# Second-order perturbation theory made rigorous with dressed annihilators: one C–N σ bond and two lone pairs of the singlet N[C]O

The singlet CH₃NO (SMILES N[C]O). Bond lengths in Å: N–C 1.32. We keep 6 electrons in 4 localized RHF/cc-pVDZ orbitals, and freeze the other 18. Filled in the mean field: 1 = σ(N–C), 2 = p(O), 3 = sp(C). Empty: 4 = σ*(N–C).

H = Σ h_pq E_pq + ½ Σ (pq|rs) (E_pq E_rs − δ_qr E_ps), where E_pq = a†_p↑ a_q↑ + a†_p↓ a_q↓. It is defined by these rounded integrals, in units of 10 millihartree, with h_pq = h_qp and (pq|rs) = (qp|rs) = (rs|pq). Any others are zero.
h11 = −329, h22 = −253, h33 = −255, h44 = −205, h13 = −11, h14 = 19, h34 = 3
(11|11) = 83, (11|22) = 31, (11|33) = 43, (11|44) = 71, (22|22) = 71, (22|33) = 32, (22|44) = 33, (33|33) = 64, (33|44) = 48, (44|44) = 69
(13|13) = 2, (14|14) = 16, (23|23) = 1, (34|34) = 4
(11|14) = 6, (11|34) = −5, (22|13) = −1, (22|14) = −5, (22|34) = 2, (33|13) = 2, (33|14) = −9, (33|34) = 2, (44|14) = 1, (44|34) = −3
(13|14) = −2, (13|34) = −1, (14|34) = −1

Proved bounds are rounded outwards, and the gaps between them come from the printed numbers. Means, estimates and other approximate numbers below are rounded one at a time, so a list of them can miss its exact total in the last digit, and one that shows as zero may just be small.

The aim is to bound the lowest energy E of 6 electrons from below. The plan, which follows Hastings, is to square operators that annihilate the ground state to first order in the repulsion. Write E12 for E_pq with p = 1 and q = 2, n1 = E11, T12 = E12 + E21, a1 = a_1↑ and |A|² = A†A.

## Normal order about the mean field

The mean-field determinant Φ = |2220⟩ has the energy −1038, which is worked out below. Let i and j run over its filled orbitals and a and b over its empty ones, and count holes and excited electrons by x1 = 2 − n1, x2 = 2 − n2, x3 = 2 − n3 and x4 = n4. Then
H = −1038 + F + V + V† + W,
where V = ½ Σ (ia|jb) E_ai E_bj excites two electrons:
V = 8 E41² − E41E43 + 2 E43²
W is the rest of the repulsion, written with operators X_pq (p ≤ q) that give zero on Φ: the de-excitations E_ia, the T_ij and T_ab, and δn_p, which is n_p less its value in Φ. It is Σ (pq|rs) X_pq† X_rs, with a factor ½ on each term in which neither X is a de-excitation. That leaves a one-electron operator F. It is the Fock operator, measured from Φ,
100 x1 + 57 x2 + 44 x3 + 79 x4 − 11 T13 − 2 T14 + T34
less the self-repulsion that W gives to a single hole or excited electron, which is ½ Σ_k (ik|kj) or ½ Σ_c (ac|cb), summed over the orbitals on its own side:
F = 57.5 x1 + 21 x2 + 10.5 x3 + 44.5 x4 − 10 T13 − 2 T14 + T34

## A trial state

H is small enough to diagonalize numerically, so we use the ground state and its energy to choose a short trial state, allowing up to seven configurations and 26 determinants in all. For an upper bound, mix these configurations, where |↑22↓⟩ means a†_1↑ a†_2↑ a†_2↓ a†_3↑ a†_3↓ a†_4↓ acting on the vacuum, and so on:
φ1 = |2220⟩
φ2 = |0222⟩
φ3 = |2202⟩
φ4 = |↑22↓⟩ − |↓22↑⟩
φ5 = |↑2↓2⟩ − |↓2↑2⟩
The determinant |2220⟩ has the energy −2·329 − 2·253 − 2·255 + 83 + 71 + 64 + 4·31 + 4·43 + 4·32 − 2·2 − 2·1 = −1038. By the Slater–Condon rules, the lower triangle of ⟨φi|H + 1038|φj⟩ is
φ1: 0
φ2: 16, 258
φ3: 4, 2, 195
φ4: −4, −14, 2, 280
φ5: 2, −20, −24, −10, 396
Take ψ = 100 φ1 − 6 φ2 − 2 φ3 + φ4 − φ5. Then ⟨ψ|H + 1038|ψ⟩ = −11364 and ⟨ψ|ψ⟩ = 10044, so E ≤ −1038 − 11364/10044 ≤ −1039.13.

For comparison, second-order perturbation theory lowers the energy by Σ (ia|jb)(2 (ia|jb) − (ib|ja))/(ε_a + ε_b − ε_i − ε_j). With the diagonal of the Fock matrix as ε, and one term for each set of orbitals, that is 256/358 + 2/302 + 16/246 ≈ 0.79. It is an estimate, and not a bound in either direction.

## Dropping the rest of the repulsion

W gives zero on Φ, so dropping it costs nothing at first order. But it has to be nonnegative, and the factor ½, or the rounding of the integrals, can spoil that. Here W is nonnegative already, but we can still trade terms between it and F. We may add a little of some |X|², and pay for that out of F, using |E_ia|² ≤ x_i + x_a, δn_p² ≤ 2 x_p, and T_pq² ≤ 2 x_p + 2 x_q for two filled or two empty orbitals. Where W has some to spare, it can give to F instead, because an integer q has q² ≥ ±q. We tune these amounts numerically for the best bound, together with the weights of the squares in the next section.

Since the δn add up to zero, δn4 can be eliminated, and an exact Cholesky factorization of the coefficients then shows that
W + 0.1 δn2² − 1.4 δn1² − 3.8 δn3² − 1.1 δn4² ≥ 0.
The terms after W are at most −1.4 x1 + 0.2 x2 − 3.8 x3 − 1.1 x4, which comes out of F.

## Dressing the annihilators

To first order the ground state is (1 − ½ Σ t_iajb E_ai E_bj) Φ, for some amplitudes t. To that order it is annihilated by a_a + θ_a and by a_i† + θ_i, where
θ_a = Σ t_iajb a_i E_bj (summed over i, j, b) and θ_i = −Σ t_iajb a_a† E_bj (summed over a, j, b).
Square each of these with a weight w_p, and add its partner w_p |θ_p†|², and the same for spin down. The squares contain w_p x_p, which comes out of F. Their cross terms add up to exactly V + V† if
t_iajb = (ia|jb)/(w_i + w_a + w_j + w_b).
What remains is the anticommutator w_p (θ†θ + θθ†), in which the partner has cancelled the terms with six fermion operators. To bound it, expand θ = Σ c_m m, where each m is a different product of three operators that create holes or excited electrons. Each m†m + mm† is at most 1. If m and m′ have no factor in common, m† anticommutes with m′. If they share one or two factors, their cross terms are at most ½ |c c′| or |c c′| times the number of holes and excited electrons in the spin orbitals that they don't share.

The constants add up to the second-order formula with w_a in place of ε_a and −w_i in place of ε_i, so the weights should be as large as F allows. Its coefficients of x, after paying for W, are (58.9, 20.8, 14.3, 45.6). There are as many holes as excited electrons, so a chemical potential can move any amount from one side to the other. Only the sums w_i + w_a matter, and the tightest limit is about w3 + w4 ≤ 59.9. It can be worth exceeding a limit, but then the leftover one-electron operator goes negative, and that is paid for below. To avoid that, some must also be kept back for the cross terms, and a term b T_pq between two filled or two empty orbitals needs the amounts kept back from them to have a product of about b² or more. We alternate between tuning and adjusting what is kept back for the cross terms, and stop after three adjustments. Tuning the weights numerically, together with the changes to W, gives
w1 = 63, w2 = 0, w3 = 15, w4 = 15
The second-order formula then gives 256/156 + 2/108 + 16/60 ≈ 1.93.
With Σ for the sum over the two spins, and rounding up,
θ1 = −(16/156) a4†E41 + (1/108) a4†E43
63 Σ (θ1†θ1 + θ1θ1†) ≤ 1.34 + 0.06 x1 + 0.06 x3
θ3 = (1/108) a4†E41 − (4/60) a4†E43
15 Σ (θ3†θ3 + θ3θ3†) ≤ 0.14 + 0.01 x1 + 0.01 x3
θ4 = (16/156) a1E41 − (1/108) a1E43 − (1/108) a3E41 + (4/60) a3E43
15 Σ (θ4†θ4 + θ4θ4†) ≤ 0.46 + 0.16 x1 + 0.16 x3

Subtracting all this leaves the one-electron operator
−4.33 x1 + 20.8 x2 − 0.93 x3 + 30.6 x4 − 10 T13 − 2 T14 + T34
It is zero in Φ. Filling the lowest eigenvectors of its matrix, with their eigenvalues bounded in exact arithmetic, shows that it is never below −0.54. Hence
E ≥ −1038 − 1.34 − 0.14 − 0.46 − 0.54 = −1040.48

The lower bound is at most 1.35 below the upper bound. Evaluating each nonnegative part in ψ shows where that slack lies.

| part | slack |
| --- | --- |
| the squares of the dressed operators | 0.43 |
| their partners | 0.01 |
| the bounds on the anticommutators | 0.02 |
| the dropped W, and the bounds on the terms added to it | 0.24 |
| the leftover one-electron operator | 0.66 |
| rounding of the total and of the rows above | −0.01 |

We also tried keeping parts of |E14|² and |E34|² back from W and dressing them too, but that raised the bound by only about 0.06, so we stay with the simpler proof. For such a try we roughly estimate each de-excitation's gain, and take up to four, in the order of their orbitals, from those whose estimates are over 8% of the largest.

## Result

So −1040.48 ≤ E ≤ −1039.13 is proved for this Hamiltonian. The window is 1.35 wide (about 14 millihartree), against the 1.13 by which the upper bound lies below the mean-field determinant. Diagonalizing in floating point gives E ≈ −1039.16, which isn't part of the proof.

# The same method for one N–O σ bond and two lone pairs of hydroxylamine with its N–O–H5 angle at 115°

Hydroxylamine (H₃NO, SMILES NO), with its N–O–H5 angle set to 115°. Bond lengths in Å: N–O 1.43. We keep 6 electrons in 4 localized RHF/def2-SVP orbitals, and freeze the other 12. Filled in the mean field: 1 = σ(N–O), 2 = sp(N), 3 = p(O). Empty: 4 = σ*(N–O).

H = Σ h_pq E_pq + ½ Σ (pq|rs) (E_pq E_rs − δ_qr E_ps), where E_pq = a†_p↑ a_q↑ + a†_p↓ a_q↓. It is defined by these rounded integrals, in millihartree, with h_pq = h_qp and (pq|rs) = (qp|rs) = (rs|pq). Any others are zero.
h11 = −3730, h22 = −2812, h33 = −3066, h44 = −2874, h12 = −130, h14 = 125, h24 = −142
(11|11) = 767, (11|22) = 480, (11|33) = 601, (11|44) = 701, (22|22) = 745, (22|33) = 311, (22|44) = 540, (33|33) = 774, (33|44) = 559, (44|44) = 709
(12|12) = 23, (13|13) = 40, (14|14) = 202, (23|23) = 1, (24|24) = 40, (34|34) = 26
(11|12) = 15, (11|14) = −51, (11|24) = 41, (22|12) = 22, (22|14) = 139, (22|24) = 8, (33|14) = −177, (33|24) = 33, (44|12) = 10, (44|24) = 28
(12|14) = 13, (12|24) = 27, (13|23) = −1, (13|34) = −29, (14|24) = −8, (23|34) = 2

The aim is to bound the lowest energy E of 6 electrons from below.

## Normal order about the mean field

The mean-field determinant Φ = |2220⟩ has the energy −11490, which is worked out below. Let i and j run over its filled orbitals and a and b over its empty ones, and count holes and excited electrons by x1 = 2 − n1, x2 = 2 − n2, x3 = 2 − n3 and x4 = n4. Then
H = −11490 + F + V + V† + W,
where V = ½ Σ (ia|jb) E_ai E_bj excites two electrons:
V = 101 E41² − 8 E41E42 + 20 E42² + 13 E43²
W is the rest of the repulsion, written with operators X_pq (p ≤ q) that give zero on Φ: the de-excitations E_ia, the T_ij and T_ab, and δn_p, which is n_p less its value in Φ. That leaves a one-electron operator F. It is the Fock operator, measured from Φ,
864 x1 + 509 x2 + 509 x3 + 458 x4 − 92 T12 − T24
less the self-repulsion that W gives to a single hole or excited electron, which is ½ Σ_k (ik|kj) or ½ Σ_c (ac|cb), summed over the orbitals on its own side:
F = 449 x1 + 124.5 x2 + 101.5 x3 + 103.5 x4 − 74 T12 − T24

## A trial state

H is small enough to diagonalize numerically, so we use the ground state and its energy to choose a short trial state, allowing up to seven configurations and 26 determinants in all. For an upper bound, mix these configurations, where |↑↓22⟩ means a†_1↑ a†_2↓ a†_3↑ a†_3↓ a†_4↑ a†_4↓ acting on the vacuum, and so on:
φ1 = |2220⟩
φ2 = |0222⟩
φ3 = |2022⟩
φ4 = |↑↓22⟩ − |↓↑22⟩
The determinant |2220⟩ has the energy −2·3730 − 2·2812 − 2·3066 + 767 + 745 + 774 + 4·480 + 4·601 + 4·311 − 2·23 − 2·40 − 2·1 = −11490. By the Slater–Condon rules, the lower triangle of ⟨φi|H + 11490|φj⟩ is
φ1: 0
φ2: 202, 1720
φ3: 40, 23, 1308
φ4: 16, −158, −172, 2522
Take ψ = 100 φ1 − 12 φ2 − 3 φ3 − 2 φ4. Then ⟨ψ|H + 11490|ψ⟩ = −253652 and ⟨ψ|ψ⟩ = 10161, so E ≤ −11490 − 253652/10161 ≤ −11514.9.

For comparison, second-order perturbation theory lowers the energy by Σ (ia|jb)(2 (ia|jb) − (ib|ja))/(ε_a + ε_b − ε_i − ε_j). With the diagonal of the Fock matrix as ε, and one term for each set of orbitals, that is 40804/2644 + 128/2289 + 1600/1934 + 676/1934 ≈ 16.7.

## Dropping the rest of the repulsion

W gives zero on Φ, so dropping it costs nothing at first order. But it has to be nonnegative, and the factor ½, or the rounding of the integrals, can spoil that. Here T13² has the coefficient 20, |E34|² has 26 and each of their cross terms −29, whose square is more than the product. Add a little of some |X|², and pay for that out of F, using |E_ia|² ≤ x_i + x_a, δn_p² ≤ 2 x_p, and T_pq² ≤ 2 x_p + 2 x_q for two filled or two empty orbitals. Where W has some to spare, it can give to F instead, because an integer q has q² ≥ ±q.

Since the δn add up to zero, δn4 can be eliminated, and an exact Cholesky factorization of the coefficients then shows that
W + 18 δn2² + 82 δn3² + 12 T12² + 7 T13² + 2 T23² + 2|E24|² + 8|E34|² − 81(δn1 + δn4)² ≥ 0.
Use (δn1 + δn4)² ≥ −x1 + x4. The terms after W are at most 119 x1 + 66 x2 + 190 x3 − 71 x4, which comes out of F.

## Dressing the annihilators

The constants add up to the second-order formula with w_a in place of ε_a and −w_i in place of ε_i, so the weights should be as large as F allows. Its coefficients of x, after paying for W, are (330, 58.5, −88.5, 174.5). Only the sums w_i + w_a matter, and the tightest limit is about w3 + w4 ≤ 86. It can be worth exceeding a limit, but then the leftover one-electron operator goes negative, and that is paid for below. Tuning the weights numerically, together with the changes to W, gives
w1 = 403, w2 = 79, w3 = 41, w4 = 41
The second-order formula then gives 40804/888 + 128/564 + 1600/240 + 676/164 ≈ 57.0.
With Σ for the sum over the two spins, and rounding up,
θ1 = −(202/888) a4†E41 + (8/564) a4†E42
403 Σ (θ1†θ1 + θ1θ1†) ≤ 41.9 + 1.4 x1 + 1.4 x2
θ2 = (8/564) a4†E41 − (40/240) a4†E42
79 Σ (θ2†θ2 + θ2θ2†) ≤ 4.5 + 0.2 x1 + 0.2 x2
θ3 = −(26/164) a4†E43
41 Σ (θ3†θ3 + θ3θ3†) ≤ 2.1
θ4 = (202/888) a1E41 − (8/564) a1E42 − (8/564) a2E41 + (40/240) a2E42 + (26/164) a3E43
41 Σ (θ4†θ4 + θ4θ4†) ≤ 8.7 + 3.6 x1 + 3.2 x2 + 2.8 x3

Subtracting all this leaves the one-electron operator
−78.2 x1 − 25.3 x2 − 132.3 x3 + 133.5 x4 − 74 T12 − T24
It is zero in Φ. Filling the lowest eigenvectors of its matrix, with their eigenvalues bounded in exact arithmetic, shows that it is never below −0.3. Hence
E ≥ −11490 − 41.9 − 4.5 − 2.1 − 8.7 − 0.3 = −11547.5

The lower bound is at most 32.6 below the upper bound.

| part | slack |
| --- | --- |
| the squares of the dressed operators | 18.6 |
| their partners | 0.7 |
| the bounds on the anticommutators | 0.6 |
| the dropped W, and the bounds on the terms added to it | 11.3 |
| the leftover one-electron operator | 1.3 |
| rounding of the total and of the rows above | 0.1 |

We also tried keeping parts of |E14|² and |E24|² back from W and dressing them too, but tuning showed that little or nothing is worth keeping, so we stay with the simpler proof.

## Result

So −11547.5 ≤ E ≤ −11514.9 is proved for this Hamiltonian. The window is 32.6 millihartree wide, against the 24.9 by which the upper bound lies below the mean-field determinant. Diagonalizing in floating point gives E ≈ −11515.5, which isn't part of the proof.

# The same method for one C–C π bond and one lone pair of acrylic acid

Acrylic acid (C₃H₄O₂, SMILES C=CC(=O)O, with its heavy atoms numbered from the left). It lies in the xy plane. Bond lengths in Å: C1–C2 1.33. We keep 4 electrons in 6 localized RHF/6-31G* orbitals, and freeze the other 34. Filled in the mean field: 1 = p(O4), 2 = πz(C1–C2). Empty: 3 = πz*(C1–C2), 4 = outer p(O4), 5 = outer πz(C1–C2), 6 = outer d(O4). Outer orbitals lie beyond the valence shells.

H = Σ h_pq E_pq + ½ Σ (pq|rs) (E_pq E_rs − δ_qr E_ps), where E_pq = a†_p↑ a_q↑ + a†_p↓ a_q↓. It is defined by these rounded integrals, in units of 10 millihartree, with h_pq = h_qp and (pq|rs) = (qp|rs) = (rs|pq). Any others are zero.
h11 = −165, h22 = −129, h33 = −95, h44 = −25, h55 = −35, h66 = 29, h14 = 19, h16 = −4, h23 = 5, h25 = 11, h46 = −3
(11|11) = 73, (11|22) = 21, (11|33) = 20, (11|44) = 62, (11|55) = 20, (11|66) = 63, (22|22) = 45, (22|33) = 46, (22|44) = 20, (22|55) = 41, (22|66) = 22, (33|33) = 50, (33|44) = 19, (33|55) = 42, (33|66) = 21, (44|44) = 57, (44|55) = 19, (44|66) = 54, (55|55) = 40, (55|66) = 21, (66|66) = 62
(14|14) = 14, (16|16) = 11, (23|23) = 13, (25|25) = 6, (35|35) = 5, (46|46) = 3
(11|14) = −18, (11|23) = −2, (11|25) = −1, (11|35) = 1, (22|14) = −1, (22|16) = 2, (22|23) = −2, (22|25) = −8, (22|35) = 2, (22|46) = 1, (33|16) = 2, (33|23) = 1, (33|25) = −10, (33|35) = 1, (33|46) = 1, (44|14) = −13, (44|23) = −1, (44|25) = −1, (55|14) = −1, (55|16) = 2, (55|23) = −4, (55|25) = −7, (55|35) = 2, (55|46) = 1, (66|14) = −9, (66|23) = −1, (66|25) = −2, (66|35) = 1
(16|46) = 3, (23|25) = 1, (23|35) = −6, (25|35) = −2

The aim is to bound the lowest energy E of 4 electrons from below.

## Normal order about the mean field

The mean-field determinant Φ = |220000⟩ has the energy −386, which is worked out below. Let i and j run over its filled orbitals and a and b over its empty ones, and count holes and excited electrons by x1 = 2 − n1, x2 = 2 − n2, x3 = n3, x4 = n4, x5 = n5 and x6 = n6. Then
H = −386 + F + V + V† + W,
where V = ½ Σ (ia|jb) E_ai E_bj excites two electrons:
V = 7 E41² + 5.5 E61² + 6.5 E32² + E32E52 + 3 E52²
W is the rest of the repulsion, written with operators X_pq (p ≤ q) that give zero on Φ: the de-excitations E_ia, the T_ij and T_ab, and δn_p, which is n_p less its value in Φ. That leaves a one-electron operator F. It is the Fock operator, measured from Φ,
50 x1 + 42 x2 + 24 x3 + 125 x4 + 81 x5 + 188 x6 − T14 − T23 + T25 + 5 T35 − T46
less the self-repulsion that W gives to a single hole or excited electron, which is ½ Σ_k (ik|kj) or ½ Σ_c (ac|cb), summed over the orbitals on its own side:
F = 13.5 x1 + 19.5 x2 − 3.5 x3 + 95 x4 + 58.5 x5 + 155.5 x6 − T14 − T23 + T25 + 3.5 T35 − T46

## A trial state

H is small enough to diagonalize numerically, so we use the ground state and its energy to choose a short trial state, allowing up to seven configurations and 26 determinants in all. For an upper bound, mix these configurations, where |2↑00↓0⟩ means a†_1↑ a†_1↓ a†_2↑ a†_5↓ acting on the vacuum, and so on:
φ1 = |220000⟩
φ2 = |202000⟩
φ3 = |020200⟩
φ4 = |020002⟩
φ5 = |200020⟩
φ6 = |2↑00↓0⟩ − |2↓00↑0⟩
φ7 = |2↑↓000⟩ − |2↓↑000⟩
The determinant |220000⟩ has the energy −2·165 − 2·129 + 73 + 45 + 4·21 = −386. By the Slater–Condon rules, the lower triangle of ⟨φi|H + 386|φj⟩ is
φ1: 0
φ2: 13, 69
φ3: 14, 0, 260
φ4: 11, 0, 3, 381
φ5: 6, 5, 0, 0, 179
φ6: 2, −12, 0, 0, 4, 188
φ7: −2, 4, 0, 0, −4, 10, 92
Take ψ = 100 φ1 − 18 φ2 − 5 φ3 − 3 φ4 − 3 φ5 − 2 φ6 + 3 φ7. Then ⟨ψ|H + 386|ψ⟩ = −38190 and ⟨ψ|ψ⟩ = 10393, so E ≤ −386 − 38190/10393 ≤ −389.67.

For comparison, second-order perturbation theory lowers the energy by Σ (ia|jb)(2 (ia|jb) − (ib|ja))/(ε_a + ε_b − ε_i − ε_j). With the diagonal of the Fock matrix as ε, and one term for each set of orbitals, that is 196/350 + 121/476 + 169/132 + 2/189 + 36/246 ≈ 2.25.

## Dropping the rest of the repulsion

W gives zero on Φ, so dropping it costs nothing at first order. But it has to be nonnegative, and the factor ½, or the rounding of the integrals, can spoil that. Here |E23|² has the coefficient 13, T35² has 2.5 and each of their cross terms −6, whose square is more than the product. Add a little of some |X|², and pay for that out of F, using |E_ia|² ≤ x_i + x_a, δn_p² ≤ 2 x_p, and T_pq² ≤ 2 x_p + 2 x_q for two filled or two empty orbitals. Where W has some to spare, it can give to F instead, because an integer q has q² ≥ ±q.

Since the δn add up to zero, δn6 can be eliminated, and an exact Cholesky factorization of the coefficients then shows that
W + 1.3 δn1² + 1.1 δn3² + 9 δn5² + 24 δn6² + 2.6|E14|² + T35² ≥ 0.
The terms after W are at most 5.2 x1 + 4.2 x3 + 2.6 x4 + 20 x5 + 48 x6, which comes out of F.

## Dressing the annihilators

The constants add up to the second-order formula with w_a in place of ε_a and −w_i in place of ε_i, so the weights should be as large as F allows. Its coefficients of x, after paying for W, are (8.3, 19.5, −7.7, 92.4, 38.5, 107.5). Only the sums w_i + w_a matter, and the tightest limit is about w1 + w3 ≤ 0.6. It can be worth exceeding a limit, but then the leftover one-electron operator goes negative, and that is paid for below. Tuning the weights numerically, together with the changes to W, gives
w1 = 0.1, w2 = 10, w3 = 0.1, w4 = 87, w5 = 18, w6 = 112
The second-order formula then gives 196/174.2 + 121/224.2 + 169/20.2 + 2/38.1 + 36/56 ≈ 10.73.
With Σ for the sum over the two spins, and rounding up,
θ1 = −(14/174.2) a4†E41 − (11/224.2) a6†E61
0.1 Σ (θ1†θ1 + θ1θ1†) ≤ 0.01 + 0.01 x4 + 0.01 x6
θ2 = −(13/20.2) a3†E32 − (1/38.1) a3†E52 − (1/38.1) a5†E32 − (6/56) a5†E52
10 Σ (θ2†θ2 + θ2θ2†) ≤ 8.55 + 1.1 x3 + 1.1 x5
θ3 = (13/20.2) a2E32 + (1/38.1) a2E52
0.1 Σ (θ3†θ3 + θ3θ3†) ≤ 0.09 + 0.01 x3 + 0.01 x5
θ4 = (14/174.2) a1E41
87 Σ (θ4†θ4 + θ4θ4†) ≤ 1.13
θ5 = (1/38.1) a2E32 + (6/56) a2E52
18 Σ (θ5†θ5 + θ5θ5†) ≤ 0.44 + 0.06 x3 + 0.06 x5
θ6 = (11/224.2) a1E61
112 Σ (θ6†θ6 + θ6θ6†) ≤ 0.54

Subtracting all this leaves the one-electron operator
8.2 x1 + 9.5 x2 − 8.97 x3 + 5.39 x4 + 19.33 x5 − 4.51 x6 − T14 − T23 + T25 + 3.5 T35 − T46
It is zero in Φ. Filling the lowest eigenvectors of its matrix, with their eigenvalues bounded in exact arithmetic, shows that it is never below −2.45. Hence
E ≥ −386 − 0.01 − 8.55 − 0.09 − 1.13 − 0.44 − 0.54 − 2.45 = −399.21

The lower bound is at most 9.54 below the upper bound.

| part | slack |
| --- | --- |
| the squares of the dressed operators | 4.91 |
| their partners | 0.28 |
| the bounds on the anticommutators | 0.15 |
| the dropped W, and the bounds on the terms added to it | 1.75 |
| the leftover one-electron operator | 2.45 |

We also tried keeping part of |E23|² back from W and dressing it too, but tuning showed that little or nothing is worth keeping, so we stay with the simpler proof.

## Result

So −399.21 ≤ E ≤ −389.67 is proved for this Hamiltonian. The window is 9.54 wide (about 95 millihartree), against the 3.67 by which the upper bound lies below the mean-field determinant. Diagonalizing in floating point gives E ≈ −389.75, which isn't part of the proof.